Exact dimer ground states of a spin-1 chain with one dimer per cell

Each cell n ∈ ℤ has spins aₙ and bₙ of length 1 (ħ = 1), in that order. With Tₙ = aₙ + bₙ,

H = D + λV, D = Σₙ 0.5 Tₙ², V = Σₙ [bₙ·Tₙ₊₁ + 2 aₙ₊₁·Tₙ].

Singlets on these dimers have energy 0. Bracket the range −λ₋ ≤ λ ≤ λ₊ in which no state is lower.

Bounds are rounded outwards (lower ones down, upper ones up). Percentages come from the printed bounds.

If C is a spin, or a sum of spins, outside a dimer of total spin T, and has length at most ℓ, then −r T²/2 ≤ C·T ≤ ℓ T²/2, with r = 1 for ℓ = ½ and ℓ + 1 otherwise, the triplet being the worst case. H ≥ 0 as long as each dimer's term in D pays for its terms in λV.

For λ > 0, the terms of V, grouped by dimer, obey (bₙ₋₁ + aₙ₊₁)·Tₙ + aₙ₊₁·Tₙ ≥ −(3 + 2) Tₙ²/2, so λ₊ ≥ 1/5. H is also the sum of the translates of

(1/6) T₁² + 0.25 T₂² + (1/12) T₃² + λ[0.5 b₁·T₂ + 0.5 b₂·T₃ + a₂·T₁ + a₃·T₂],

which on a₁…b₃ first turns negative at |λ| = 0.2362 for total spin 0, 0.2345 for 1, 0.3162 for 2 and 0.4001 for 3 (and no sooner for any other), so λ₊ ≥ 0.234.

Any state with ⟨λV⟩ < 0 wins once |λ| > ⟨D⟩/|⟨V⟩|. Trial states that gained little or nothing are left out. As a product state that repeats every cell, couple b₁ with a₂ to a singlet, so that ⟨b₁·a₂⟩ = −2. Per cell this has ⟨D⟩ = 2 and ⟨V⟩ = −6, so λ₊ ≤ 1/3. The best state of a finite run, with singlets elsewhere, gives λ₊ ≤ 0.3259 on a₁…b₃ (total spin 1) and 0.2946 on a₁…b₄ (1). Matrix-product states of bond dimension χ give λ₊ ≤ 0.7353/2.9345 ≤ 0.2506 (χ = 4), 0.6954/2.8661 ≤ 0.2427 (χ = 8) and 0.6801/2.8158 ≤ 0.2416 (χ = 16). The shares printed above for a₁…b₃ are rounded, so its optimized bound below is higher. Sharing each term among its copies in a cluster, equally or optimally, gives these lower bounds on λ₊:

best cluster tried of each length | equal shares | optimized | short of 0.2416 by | time
b₁…a₃ | 0.215 | 0.215 | 11% | 0.02 s
a₁…a₃ | 0.196 | 0.227 | 6.0% | 0.04 s
a₁…b₃ | 0.217 | 0.2356 | 2.5% | 0.09 s
a₁…a₄ | 0.208 | 0.2386 | 1.2% | 0.3 s
a₁…b₄ | 0.220 | 0.2388 | 1.2% | 3 s

So 0.2388 ≤ λ₊ ≤ 0.2416. The lower bound comes from the row a₁…b₄, and the upper from the state with χ = 16, by separate certificates that are not printed.

For λ < 0, the terms of −V, grouped by dimer, obey −(bₙ₋₁ + aₙ₊₁)·Tₙ − aₙ₊₁·Tₙ ≥ −(2 + 1) Tₙ²/2, so λ₋ ≥ 1/3. H is also the sum of the translates of

(1/3) T₁² + (1/6) T₂² + λ[b₁·T₂ + 2 a₂·T₁],

which on a₁…b₂ first turns negative at |λ| = 0.3469 for total spin 1, 0.3960 for 2, 0.4524 for 3 and 0.5000 for 4 (and no sooner for any other), so λ₋ ≥ 0.346.

As a product state that repeats every cell, point a₁, b₁ up. Per cell this has ⟨D⟩ = 3 and ⟨V⟩ = 6, so λ₋ ≤ 1/2. Finite runs give λ₋ ≤ 0.4837 on a₁…b₃ (total spin 1) and 0.4321 on a₁…b₄ (1). Matrix-product states give λ₋ ≤ 0.8696/2.1468 ≤ 0.4051 (χ = 8), 0.4289/1.1455 ≤ 0.3745 (χ = 16) and 0.4379/1.1721 ≤ 0.3737 (χ = 32). Clusters give these lower bounds on λ₋:

best cluster tried of each length | equal shares | optimized | short of 0.3737 by | time
a₁…b₂ | 0.3269 | 0.346 | 7.4% | 0.02 s
a₁…a₃ | 0.319 | 0.3509 | 6.1% | 0.02 s
b₁…a₄ | 0.351 | 0.353 | 5.5% | 0.05 s
a₁…a₄ | 0.330 | 0.358 | 4.2% | 0.2 s
b₁…a₅ | 0.359 | 0.362 | 3.1% | 2 s

So 0.362 ≤ λ₋ ≤ 0.3737. The lower bound comes from the row b₁…a₅, and the upper from the state with χ = 32, by separate certificates that are not printed.